A Delsarte–Yudin test of orthogonal simplices with 2, 2 and 2 vertices as a ground state of 1/(r² + 1)² on S²

N = 6 classical particles lie on the unit sphere in ℝ³, and r is the chord between two. The energy E sums 1/(r² + 1)² over all 15 pairs, and E₀ is its minimum. The candidate is the vertices of regular simplices of 2, 2 and 2 points, centred at 0 in mutually orthogonal subspaces.

Bounds are rounded outwards (lower ones down, upper ones up).

The simplices contain 3 pairs with inner product −1, and the other 12 pairs are orthogonal.

With t = x·y = 1 − r²/2, a pair has f(t) = 1/(3 − 2t)². The zonal polynomials of S² are P₁ = t, P₂ = (3t² − 1)/2, P₃ = (5t³ − 3t)/2, P₄ = (35t⁴ − 30t² + 3)/8, … Decimals are calculated from unrounded values, and then rounded.
t | partners n | f | P₂ | P₃ | P₄
−1 | 1 | 1/25 | 1 | −1 | 1
0 | 4 | 1/9 | −1/2 | 0 | 3/8
So E/N = ½ Σ n f = 109/450. The candidate's structure factors S_k = 1 + Σ n P_k are S₁ = 0, S₂ = 0, S₃ = 0, S₄ = 7/2, so it's a 3-design. Any configuration's S_k are sums of squares, and for h = Σ c_k P_k,
2E/N = 6c₀ − h(1) + Σ n (f − h) + Σ_(k≥1) c_k S_k.
A bound needs h ≤ f and c₁, c₂, … ≥ 0.

Equality needs h to touch f at each of the candidate's values of t, tangentially except at −1. That takes degree 2, which the design's strength covers. The divided differences of f at −1, 0, 0 are
order 0: 1/25, 1/9, 1/9
order 1: 16/225, 4/27
order 2: 52/675
Newton's products expand as
t + 1 = 1 + P₁
(t + 1)t = 1/3 + P₁ + (2/3) P₂
So h = 277/2025 + (4/27) P₁ + (104/2025) P₂. The slack f − h = (4/675)(t + 1)t²(27 − 13t)/(3/2 − t)² is nonnegative on [−1, 1).

Hence E₀/N ≥ (6c₀ − h(1))/2 = (6 × 277/2025 − 227/675)/2. Both slack sums vanish exactly on the candidate, so it is a ground state, and 0.242222 ≤ E₀/N ≤ 0.242223.

Lower degrees give 0.216 (degree 1, contacts at −0.2).